10 repelling beads joined by 12 springs

Classical beads a to j move in a plane. Each of the springs ab, bc, bg, cd, cj, de, dj, ef, eg, gh, hi, hj has the energy r²/2, and each of the 45 pairs of beads adds −ln r, r being their distance. Springs can cross. Enclose the lowest energy E₀.

Bounds are rounded outwards (lower ones down, upper ones up), the best c down, and energies in other dimensions up. Unless stated otherwise, gaps come from the printed bounds, and shares of the gap are rounded so that they add up.

For any w > 0, −ln r ≥ m(w) − wr²/2 with m = (1 + ln w)/2, and equality at w = 1/r². Giving each pair a weight w leaves Σ m(w) plus a quadratic form in the positions, with the matrix Ω = L − L(w), where L is the springs' graph Laplacian and L(w) that of the weights. So Ω ⪰ 0 proves E₀ ≥ Σ m(w).

Equal weights. The degrees are 1, 3, 3, 3, 3, 1, 3, 3, 1, 3, and det(λ − L) = λ(λ − 1)(λ − 2)(λ − 5)(λ³ − 8λ² + 17λ − 7)². Its lowest nonzero root, 0.539495, must cover the eigenvalue 10w of L(w), so w = 0.05394 (rounded down) and E₀ ≥ −43.20.

Paths. There are 12, 18, 12, 3 pairs at graph distances D = 1, 2, 3, 4. Try w = c/D². By Cauchy–Schwarz a pair's r² is at most D times the sum of r² along a shortest path, so it loads each spring there by c/D, shared equally among such paths. The loads, divided by c, are
bg eg gh: 1 + 4/2 + 4/3 + 2/4 = 4.8333
ab ef hi: 1 + 2/2 + 4/3 + 2/4 = 3.8333
bc de hj: 1 + 4/2 + 2/3 = 3.6667
cd cj dj: 1 + 2/2 + 2/3 = 2.6667
Loads up to 1 keep Ω ⪰ 0, so c ≈ 0.2069. The unrounded c gives m ≈ −0.2878, −0.9809, −1.3864, −1.6741 and E₀ ≥ −42.77. Testing Ω directly allows c = 0.2967, for −34.66.

Free weights. E is convex in the Gram matrix of the beads, so its minimum in 9 dimensions is easy to find, and its unrounded distances give the best w, here rounded down.
pairs | D | r | w | m | r in 2D
ab ef hi | 1 | 1.967 | 0.258 | −0.1774 | 1.97–1.99
bc de hj | 1 | 1.895 | 0.278 | −0.1401 | 1.63–2.41
bg eg gh | 1 | 2.267 | 0.194 | −0.3199 | 1.39–2.63
cd cj dj | 1 | 1.549 | 0.416 | 0.0615 | 1.36–1.61
ac df ij | 2 | 3.684 | 0.0736 | −0.8046 | 3.39–4.38
ag fg gi | 2 | 4.132 | 0.0585 | −0.9194 | 3.36–4.56
bd bj ce ch dh ej | 2 | 3.082 | 0.105 | −0.6269 | 2.28–3.60
be bh eh | 2 | 3.812 | 0.0688 | −0.8383 | 3.56–4.50
cg dg gj | 2 | 2.114 | 0.223 | −0.2503 | 1.02–2.27
ad aj cf ci di fj | 3 | 4.965 | 0.0405 | −1.1032 | 4.26–5.54
ae ah bf bi ei fh | 3 | 5.580 | 0.0321 | −1.2194 | 5.24–6.45
af ai fi | 4 | 7.152 | 0.0195 | −1.4687 | 6.66–8.37
Ω has the diagonal 0.426, 1.858, 1.302, 1.302, 1.858, 0.426, 1.574, 1.858, 0.426, 1.302, and exact elimination finds only the positive pivots 0.426, 0.565, 0.666, 0.996, 1.36, 0.002, 0.133, 0.06, 0.002. So E₀ ≥ −32.27. Weights of 14 digits (<0.01 s) give −32.23, and with the best of 150 descents in 2D,
−32.23 ≤ E₀ ≤ −30.96.

Relative to the spring energy, which the virial theorem fixes at 22.5, the gap is 54% with equal weights, 52% with paths, 16% with the best c and 5.6% with free weights. The relaxed optimum spans 3 dimensions (numerically), with Σx² = 34.0, 34.0, 5.82 along its principal axes. The trial has Σx² = 46.4, 28.9. Of the gap, from unrounded values, 2.1% is the quadratic form Ω, and the tangents lose 97.9%, led by the rows of cg (27.9%), bg (17.9%) and bd (16.4%). The best energies found in 1D (−24.02) and in 3D (−32.22) obey the same bound.